Raising a lower bound one three-body moment at a time: 5 electrons in 5 orbitals of the radical C=C(C)[CH]C with its C1–C2 bond stretched to 1.60 Å

The radical C₅H₉ (SMILES C=C(C)[CH]C, with its heavy atoms numbered from the left), with its C1–C2 bond stretched from 1.37 to 1.60 Å. Bond lengths in Å: C1–H7 1.08. We keep 5 electrons in 5 localized ROHF/6-31G orbitals of the doublet, and freeze the other 34. Filled in the mean field: 1 = σ(C1–H7), 2 = σ(C1–C2). Half filled: 3 = p(C1). Empty: 4 = σ*(C1–C2), 5 = σ*(C1–H7).

Let a_p and b_p remove an up and a down electron from orbital p, and E_pq = a_p†a_q + b_p†b_q. Then H = Σ h_pq E_pq + ½ Σ (pq|rs) (E_pq E_rs − δ_qr E_ps) is defined by these rounded integrals, with h_pq = h_qp and (pq|rs) = (qp|rs) = (rs|pq). Any others are set to zero. That can drop small repulsion integrals, apart from their mean field, which we add to h. With that and the rounding, this H is only a model of the active space. Energies are in millihartree.
h11 = −2571, h22 = −2523, h33 = −2043, h44 = −1716, h55 = −1660, h12 = −140, h14 = −47, h15 = −256, h24 = −255, h25 = −29, h45 = −32
(11|11) = 693, (11|22) = 385, (11|33) = 452, (11|44) = 401, (11|55) = 644, (22|22) = 660, (22|33) = 436, (22|44) = 620, (22|55) = 392, (33|33) = 497, (33|44) = 439, (33|55) = 444, (44|44) = 630, (44|55) = 408, (55|55) = 647
(12|12) = 14, (13|13) = 40, (14|14) = 21, (15|15) = 157, (23|23) = 32, (24|24) = 156, (25|25) = 18, (34|34) = 24, (35|35) = 24, (45|45) = 21
(11|12) = 13, (11|14) = −6, (11|15) = 4, (11|24) = 97, (11|25) = 30, (11|45) = 6, (22|12) = 16, (22|14) = 33, (22|15) = 90, (22|24) = −5, (22|25) = −11, (33|12) = 15, (33|14) = 6, (33|15) = 97, (33|24) = 95, (33|45) = −10, (44|12) = 12, (44|14) = 26, (44|15) = 97, (44|24) = −12, (44|25) = −10, (44|45) = −4, (55|12) = 7, (55|14) = −7, (55|15) = −13, (55|24) = 101, (55|25) = 23
(12|14) = 15, (12|15) = 14, (12|24) = 12, (12|25) = 12, (12|45) = 12, (13|23) = 19, (13|34) = 14, (13|35) = 27, (14|15) = 8, (14|24) = −5, (14|25) = 11, (14|45) = 16, (15|24) = 39, (15|25) = −9, (15|45) = −11, (23|34) = 26, (23|35) = 12, (24|25) = 4, (24|45) = −9, (25|45) = 17, (34|35) = 9

E₀ is the lowest energy of this finite-basis H for N↑ = 3 up and N↓ = 2 down electrons. Write u_p = a_p†a_p and d_p = b_p†b_p for the occupations. ⟨H⟩ is linear in the moments, the expectation values of normal-ordered products, which make up the reduced density matrices (RDMs). As H is real, we can take the state to be real, so that a product and its adjoint have the same moment. Minimizing ⟨H⟩ over all values of the moments that meet a chosen set of necessary conditions is a semidefinite program, and gives a lower bound (the variational 2-RDM method, or bootstrap).

The N-representability conditions that we impose are:
- Sum rules: ⟨(N↑ − 3)X⟩ = ⟨(N↓ − 2)X⟩ = 0, where X is 1, a_p†a_q or b_p†b_q.
- Products of occupations have the moments of some probability distribution over determinants. Any other moment has the box bounds ±0.5.
- The square O†O has ⟨O†O⟩ ≥ 0 for every real combination O of the operators in a chosen basis, so that their moment matrix ⟨A†B⟩ is positive semidefinite. It has a block for each way of changing N↑ and N↓: a†a (with b†b and 1), a†b, b†a, aa, ba, bb, a†a†, a†b†, b†b†, a, b, a† and b†. Complete blocks give the P (pair), Q (hole pair) and G (particle–hole) conditions.

This H is small enough to diagonalize, so we do that first. To make a trial state, we take the main kets of the exact lowest state, and optimize and round their amplitudes. This trial state, which we don't normalize, gives an upper bound. In its kets, pq creates the singlet pair a_p†b_q† + a_q†b_p†, pp creates a_p†b_p†, and a lone p creates a_p†.
ψ = 1000|11 22 3⟩ − 95|11 44 3⟩ − 88|22 55 3⟩ + 39|11 34 2⟩ + 37|22 35 1⟩ + 18|15 22 3⟩ − 18|15 24 3⟩ + 17|11 24 3⟩ − 9|14 25 3⟩ − 9|22 44 3⟩ + 9|44 55 3⟩ + 8|11 35 2⟩ − 8|12 55 3⟩ + 8|22 34 1⟩ − 7|11 55 3⟩ − 7|12 44 3⟩ − 6|22 45 3⟩ − 5|13 22 4⟩ − 3|11 45 3⟩ − 3|34 55 2⟩ − 3|35 44 1⟩
Its energy is U ≈ −7696.681, and its correlation energy, counted from its first ket, is 35. The orbitals hold 1.98, 1.98, 1.00, 0.02 and 0.02 electrons. By the gap we mean U minus the lower bound, and by a gain or loss a rise or fall of the lower bound.

Let T be a product that moves one or two electrons, and let Π project on a pattern of occupations of some spin orbitals that T leaves alone, its spectators. The Cauchy–Schwarz inequality gives |⟨ΠT⟩| ≤ √(⟨ΠT†T⟩⟨ΠTT†⟩), which is the condition from a 2×2 moment matrix. For T = a1†a2, say, T†T = u2(1 − u1) and TT† = u1(1 − u2). So the right side has the probabilities of the determinants that ΠT acts on and leads to, and our distribution gives both. With one spectator for a T that moves two electrons, or two for a T that moves one, the left sides for all the patterns share a single new three-body moment z: the average of T times the spectators' occupations. Each confines z to an interval, and if the intervals don't meet, the minimizer is ruled out.

We start with these operators in the basis:
Complete blocks: a†a, a†b, b†a
The bound is then −7702.27.

At each step we add one three-body moment with its inequalities. A candidate's conflict is the highest lower end of its intervals minus the lowest upper end, which is never positive in a true state. We work it out for every new moment whose patterns can all occur. Where it is positive, we shortlist the moments with the largest conflicts, the best by a cheap score that uses ψ, and a few at random. We try each candidate by solving again, and keep the best. Those that we show or work through are picked afterwards: the winner, and a random sample of the others. Choices are made before rounding, and ties or very near ties are broken arbitrarily. Gains, losses and computed bounds follow from the rounded gaps, so a very small gain or loss shows as zero. Moments, matrix entries, weights and other diagnostics are each rounded from unrounded values, so they can disagree in the last digits, or show as zero when small. Numbers are computed in floating point unless they are called proved. Proved bounds are rounded outwards, and the windows between them come from the printed numbers, as do percentages. By the minimizer we mean the optimal moments, taken near their analytic centre if they aren't unique.

Step 1. The gap is 5.59. We try 17 candidates, and show 7.
The off-diagonal moments that lower the minimizer's energy most, relative to ψ, are ⟨a1†b1†b5a5⟩ = −0.099 (−0.087 in ψ; coefficient 314 in ⟨H⟩, counting every term with this moment), ⟨a1†b1†b4a4⟩ = −0.09 (−0.01 in ψ; coefficient 42 in ⟨H⟩), ⟨a2†b2†b5a5⟩ = −0.09 (−0.01 in ψ; coefficient 36 in ⟨H⟩) and ⟨a2†b2†b4a4⟩ = −0.102 (−0.094 in ψ; coefficient 312 in ⟨H⟩).
The minimizer's likeliest determinants have these probabilities (and in ψ): u1u2u3d1d2 0.98 (0.98), u3u4u5d4d5 0.0070 (0.0001), u1u3u4d1d4 0.0028 (0.0088), u2u3u5d2d5 0.0021 (0.0076), u1u2u4d1d3 0.0011 (0.0015), u1u2u5d2d3 0.0009 (0.0013), u2u3u5d4d5 0.0004 (0.0000).
(a) Take T = a1†b1†b4a4 and z = ⟨d2T⟩. The minimizer has ⟨T⟩ = −0.086 (−0.01 in ψ; coefficient 42 in ⟨H⟩).
For d2 = 1, |z| ≤ √(0 × 0.98) = 0.000.
For d2 = 0, |⟨T⟩ − z| ≤ √(0.0070 × 0.00012) = 0.001, so −0.087 ≤ z ≤ −0.085.
The conflict is 0.085, and adding z gains 2.28.
(b) Take T = a1†b1†b5a5 and z = ⟨u2T⟩. The minimizer has ⟨T⟩ = −0.099 (−0.087 in ψ; coefficient 314 in ⟨H⟩).
For u2 = 1, |z| ≤ √(0.00279 × 0.98) = 0.052.
For u2 = 0, |⟨T⟩ − z| ≤ √(0.0070 × 0.0029) = 0.005, so −0.104 ≤ z ≤ −0.094.
The conflict is 0.042, and adding z gains 1.80.
Other candidates:
T | spectators | conflict | gain
b1†b5 | u1, d4 | 0.0061 | 0.00
a2†b2†b4a4 | u1 | 0.040 | 1.85
a2†b2†b5a5 | d1 | 0.084 | 2.00
a2†b2†b5a5 | d4 | 0.086 | 1.85
a3†b3†b4a5 | u1 | 0.00037 | 0.01
We keep T = a1†b1†b4a4 with spectator d2.

Step 2. The gap is 3.31. We try 15 candidates, and show 6.
(a) Take T = b1†b5 and z = ⟨u2u5T⟩. The minimizer has ⟨T⟩ = −0.022 (−0.0206 in ψ; coefficient −512 in ⟨H⟩), ⟨u2T⟩ = −0.022 (−0.0200 in ψ; coefficient 180 in ⟨H⟩) and ⟨u5T⟩ = −0.001 (−0.00160 in ψ; coefficient −26 in ⟨H⟩).
For u2 = 1 and u5 = 1, |z| ≤ √(0.0047 × 0.00071) = 0.002.
For u2 = 1 and u5 = 0, |⟨u2T⟩ − z| ≤ √(0 × 0.98) = 0.000, so −0.022 ≤ z ≤ −0.022.
For u2 = 0 and u5 = 1, |⟨u5T⟩ − z| ≤ √(0.0040 × 0) = 0.000, so −0.001 ≤ z ≤ −0.001.
For u2 = 0 and u5 = 0, |⟨T⟩ − ⟨u2T⟩ − ⟨u5T⟩ + z| ≤ √(0.00080 × 0.0048) = 0.002, so −0.003 ≤ z ≤ 0.001.
The conflict is 0.021, and adding z gains 0.02.
(b) Take T = a2†b2†b5a5 and z = ⟨u4T⟩. The minimizer has ⟨T⟩ = −0.067 (−0.01 in ψ; coefficient 36 in ⟨H⟩).
For u4 = 1, |z| ≤ √(0.0040 × 0.00019) = 0.001.
For u4 = 0, |⟨T⟩ − z| ≤ √(0 × 0.98) = 0.000, so −0.067 ≤ z ≤ −0.067.
The conflict is 0.066, and adding z gains 1.07.
Other candidates:
T | spectators | conflict | gain
b1†b5 | u1, u2 | 0.021 | 0.02
a1†b1†b5a5 | u4 | 0.025 | 0.58
a2†b2†b4a4 | d1 | 0.026 | 0.73
a2†b2†b5a5 | d4 | 0.059 | 0.81
We keep T = a2†b2†b5a5 with spectator u4.

Step 3. The gap is 2.242. We try 17 candidates, and show 7.
Take T = a4†a5 and z = ⟨u3d2T⟩. The minimizer has ⟨T⟩ = 0.00231 (0.0013 in ψ; coefficient −64 in ⟨H⟩), ⟨u3T⟩ = 0.00110 (0.0006 in ψ; coefficient −38 in ⟨H⟩) and ⟨d2T⟩ = 0.00156 (0.0009 in ψ; coefficient 0 in ⟨H⟩).
For u3 = 1 and d2 = 1, |z| ≤ √(0.00726 × 0.000594) = 0.00208.
For u3 = 1 and d2 = 0, |⟨u3T⟩ − z| ≤ √(0.000721 × 0.00869) = 0.00250, so −0.00140 ≤ z ≤ 0.00360.
For u3 = 0 and d2 = 1, |⟨d2T⟩ − z| ≤ √(0.00100 × 0.000057) = 0.00024, so 0.00132 ≤ z ≤ 0.00180.
For u3 = 0 and d2 = 0, |⟨T⟩ − ⟨u3T⟩ − ⟨d2T⟩ + z| ≤ √(0.000197 × 0.00152) = 0.00055, so −0.00020 ≤ z ≤ 0.00090.
The conflict is 0.00042, and adding z gains 0.003.
Other candidates:
T | spectators | conflict | gain
b1†b4 | u1, d2 | 0.012 | 0.035
b1†b4 | u4, d2 | 0.012 | 0.036
b2†b4 | u2, d1 | 0.0077 | 0.002
b2†b4 | u4, u5 | 0.017 | 0.002
a2†b2†b5a5 | d1 | 0.021 | 0.066
a2†b2†b5a5 | d4 | 0.018 | 0.053
We keep T = a2†b2†b5a5 with spectator d1.

Step 4. The gap is 2.176. We try 16 candidates, and show 7.
The minimizer's likeliest determinants have these probabilities (and in ψ): u1u2u3d1d2 0.98 (0.98), u1u3u4d1d4 0.0084 (0.0088), u2u3u5d2d5 0.0069 (0.0076), u1u2u5d2d3 0.0011 (0.0013), u1u2u4d1d3 0.0009 (0.0015), u3u4u5d2d4 0.0005 (0.0000), u2u3u5d4d5 0.0005 (0.0000).
(a) Take T = a2†a5 and z = ⟨u4d4T⟩. The minimizer has ⟨T⟩ = 0.0064 (0.000 in ψ; coefficient −58 in ⟨H⟩), ⟨u4T⟩ = 0.0001 (0.000044 in ψ; coefficient −2 in ⟨H⟩) and ⟨d4T⟩ = 0.0002 (0.00013 in ψ; coefficient −20 in ⟨H⟩).
For u4 = 1 and d4 = 1, |z| ≤ √(0.00093 × 0.00043) = 0.0006.
For u4 = 1 and d4 = 0, |⟨u4T⟩ − z| ≤ √(0.00045 × 0.0012) = 0.0007, so −0.0006 ≤ z ≤ 0.0008.
For u4 = 0 and d4 = 1, |⟨d4T⟩ − z| ≤ √(0.00035 × 0) = 0.0000, so 0.0002 ≤ z ≤ 0.0002.
For u4 = 0 and d4 = 0, |⟨T⟩ − ⟨u4T⟩ − ⟨d4T⟩ + z| ≤ √(0 × 0.98) = 0.0000, so −0.0061 ≤ z ≤ −0.0061.
The conflict is 0.0063, and adding z gains 0.004.
(b) Take T = b2†b4 and z = ⟨u4u5T⟩. The minimizer has ⟨T⟩ = −0.022 (−0.0235 in ψ; coefficient −510 in ⟨H⟩), ⟨u4T⟩ = −0.002 (−0.001597 in ψ; coefficient −24 in ⟨H⟩) and ⟨u5T⟩ = −0.001 (−0.000575 in ψ; coefficient 202 in ⟨H⟩).
For u4 = 1 and u5 = 1, |z| ≤ √(0.00038 × 0.00011) = 0.000.
For u4 = 1 and u5 = 0, |⟨u4T⟩ − z| ≤ √(0.0091 × 0.00032) = 0.002, so −0.004 ≤ z ≤ 0.000.
For u4 = 0 and u5 = 1, |⟨u5T⟩ − z| ≤ √(0.0010 × 0.0079) = 0.003, so −0.004 ≤ z ≤ 0.002.
For u4 = 0 and u5 = 0, |⟨T⟩ − ⟨u4T⟩ − ⟨u5T⟩ + z| ≤ √(0 × 0.98) = 0.000, so 0.019 ≤ z ≤ 0.019.
The conflict is 0.019, and adding z gains 0.005.
Other candidates:
T | spectators | conflict | gain
a1†a5 | u4, d1 | 0.0079 | 0.001
a1†a5 | d1, d2 | 0.017 | 0.000
a2†a4 | d4, d5 | 0.0078 | 0.000
b1†b4 | u2, d2 | 0.014 | 0.029
b2†b4 | u4, d1 | 0.012 | 0.001
We keep T = b1†b4 with spectators u2 and d2.

Step 5. The gap is 2.147. We try 17 candidates, and show 8.
(a) Take T = b1†b4 and z = ⟨u4d2T⟩. The minimizer has ⟨T⟩ = −0.0098 (−0.0079 in ψ; coefficient −94 in ⟨H⟩), ⟨u4T⟩ = 0.0000 (0.00008 in ψ; coefficient 52 in ⟨H⟩) and ⟨d2T⟩ = −0.0097 (−0.0079 in ψ; coefficient 42 in ⟨H⟩).
For u4 = 1 and d2 = 1, |z| ≤ √(0.00054 × 0.00031) = 0.0004.
For u4 = 1 and d2 = 0, |⟨u4T⟩ − z| ≤ √(0.0013 × 0.0014) = 0.0013, so −0.0013 ≤ z ≤ 0.0013.
For u4 = 0 and d2 = 1, |⟨d2T⟩ − z| ≤ √(0 × 0.98) = 0.0000, so −0.0097 ≤ z ≤ −0.0097.
For u4 = 0 and d2 = 0, |⟨T⟩ − ⟨u4T⟩ − ⟨d2T⟩ + z| ≤ √(0.00069 × 0.000037) = 0.0002, so −0.0001 ≤ z ≤ 0.0003.
The conflict is 0.0096, and adding z gains 0.022.
(b) Take T = b2†b5 and z = ⟨u4d4T⟩. The minimizer has ⟨T⟩ = −0.0110 (−0.0078 in ψ; coefficient −58 in ⟨H⟩), ⟨u4T⟩ = 0.0002 (−0.00011 in ψ; coefficient −20 in ⟨H⟩) and ⟨d4T⟩ = 0.0000 (−0.00007 in ψ; coefficient −2 in ⟨H⟩).
For u4 = 1 and d4 = 1, |z| ≤ √(0.00064 × 0.00054) = 0.0006.
For u4 = 1 and d4 = 0, |⟨u4T⟩ − z| ≤ √(0.0011 × 0.00034) = 0.0006, so −0.0004 ≤ z ≤ 0.0008.
For u4 = 0 and d4 = 1, |⟨d4T⟩ − z| ≤ √(0.00069 × 0) = 0.0000, so 0.0000 ≤ z ≤ 0.0000.
For u4 = 0 and d4 = 0, |⟨T⟩ − ⟨u4T⟩ − ⟨d4T⟩ + z| ≤ √(0 × 0.98) = 0.0000, so 0.0112 ≤ z ≤ 0.0112.
The conflict is 0.0112, and adding z gains 0.009.
Other candidates:
T | spectators | conflict | gain
a1†a4 | u2, d4 | 0.00025 | 0.002
b1†b5 | u4, u5 | 0.0090 | 0.001
a2†b1†b5a5 | d2 | 0.014 | 0.004
a3†b1†b3a4 | d2 | 0.014 | 0.001
b2†b4 | u1, u2 | 0.0053 | 0.001
b2†b4 | u4, u5 | 0.015 | 0.004
We keep T = b1†b4 with spectators u4 and d2.

Step 6. The gap is 2.125. We try 16 candidates, and show 9.
(a) Take T = a1†a5 and z = ⟨d1d2T⟩. The minimizer has ⟨T⟩ = 0.0182 (0.0195 in ψ; coefficient −512 in ⟨H⟩), ⟨d1T⟩ = 0.0164 (0.0178 in ψ; coefficient 8 in ⟨H⟩) and ⟨d2T⟩ = 0.0179 (0.0191 in ψ; coefficient 180 in ⟨H⟩).
For d1 = 1 and d2 = 1, |z| ≤ √(0.0000063 × 0.98) = 0.0025.
For d1 = 1 and d2 = 0, |⟨d1T⟩ − z| ≤ √(0.00060 × 0.0093) = 0.0024, so 0.0140 ≤ z ≤ 0.0188.
For d1 = 0 and d2 = 1, |⟨d2T⟩ − z| ≤ √(0.0074 × 0.00044) = 0.0018, so 0.0161 ≤ z ≤ 0.0197.
For d1 = 0 and d2 = 0, |⟨T⟩ − ⟨d1T⟩ − ⟨d2T⟩ + z| ≤ √(0.0011 × 0.00062) = 0.0008, so 0.0153 ≤ z ≤ 0.0169.
The conflict is 0.0136, and adding z gains 0.000.
(b) Take T = a2†b1†b5a5 and z = ⟨d2T⟩. The minimizer has ⟨T⟩ = 0.0144 (0.008 in ψ; coefficient −18 in ⟨H⟩).
For d2 = 1, |z| ≤ √(0 × 0.98) = 0.0000.
For d2 = 0, |⟨T⟩ − z| ≤ √(0.00039 × 0.00094) = 0.0006, so 0.0138 ≤ z ≤ 0.0150.
The conflict is 0.0138, and adding z gains 0.004.
Other candidates:
T | spectators | conflict | gain
a1†a5 | u4, d1 | 0.0048 | 0.000
a1†a5 | u4, d5 | 0.0054 | 0.000
b1†b5 | u4, u5 | 0.018 | 0.001
a1†b1†b5a5 | u2 | 0.0012 | 0.024
b2†b4 | u1, u2 | 0.0057 | 0.001
b2†b4 | u2, d1 | 0.010 | 0.001
b2†b4 | u4, d1 | 0.010 | 0.001
We keep T = a1†b1†b5a5 with spectator u2.

Step 7. The gap is 2.101. We try 17 candidates, and show 7.
The minimizer's likeliest determinants have these probabilities (and in ψ): u1u2u3d1d2 0.98 (0.98), u1u3u4d1d4 0.0086 (0.0088), u2u3u5d2d5 0.0071 (0.0076), u1u2u5d2d3 0.0011 (0.0013), u1u2u4d1d3 0.0009 (0.0015), u2u3u5d4d5 0.0006 (0.0000), u2u4u5d3d5 0.0005 (0.0000).
Take T = a2†b1†b5a5 and z = ⟨d4T⟩. The minimizer has ⟨T⟩ = 0.0146 (0.008 in ψ; coefficient −18 in ⟨H⟩).
For d4 = 1, |z| ≤ √(0.00035 × 0.000025) = 0.0001.
For d4 = 0, |⟨T⟩ − z| ≤ √(0 × 0.98) = 0.0000, so 0.0146 ≤ z ≤ 0.0146.
The conflict is 0.0145, and adding z gains 0.015.
Other candidates:
T | spectators | conflict | gain
a1†a5 | u4, d1 | 0.0075 | 0.000
a1†a5 | u4, d5 | 0.0077 | 0.000
a1†a5 | d1, d2 | 0.016 | 0.000
a2†a4 | d4, d5 | 0.0084 | 0.000
a1†b1†b4a4 | u5 | 0.019 | 0.090
a2†b4†b5a5 | u1 | 0.0010 | 0.006
We keep T = a1†b1†b4a4 with spectator u5.

With 7 three-body moments, the bound is −7698.692 and the gap is 2.011. We stop here, because our limited search finds no candidate that gains much, though a wider one might. This is what each of the earlier moments is now worth:
T | spectators | gain when added | loss if removed now
a1†b1†b4a4 | d2 | 2.28 | 0.122
a2†b2†b5a5 | u4 | 1.07 | 0.072
a2†b2†b5a5 | d1 | 0.066 | 0.139
b1†b4 | u2, d2 | 0.029 | 0.000
b1†b4 | u4, d2 | 0.022 | 0.044
a1†b1†b5a5 | u2 | 0.024 | 0.036
For comparison, complete P, Q and G conditions with our distribution over determinants but none of these inequalities would leave a gap of 1.166. Adding the T1 and T2 conditions as well, ⟨O†O + OO†⟩ ≥ 0 for every cubic O, would leave 0.077.

The sum-of-squares certificate for the conditions that we chose, rounded to rational numbers and verified in exact arithmetic, proves E₀ ≥ −7698.693.

With the trial state, we have proved −7698.693 ≤ E₀ ≤ −7696.681, a window of 2.012, or 5.7% of ψ's correlation energy. Our earlier diagonalization gave E₀ ≈ −7696.758, so the lower bound is off by 1.935 and the upper by 0.077.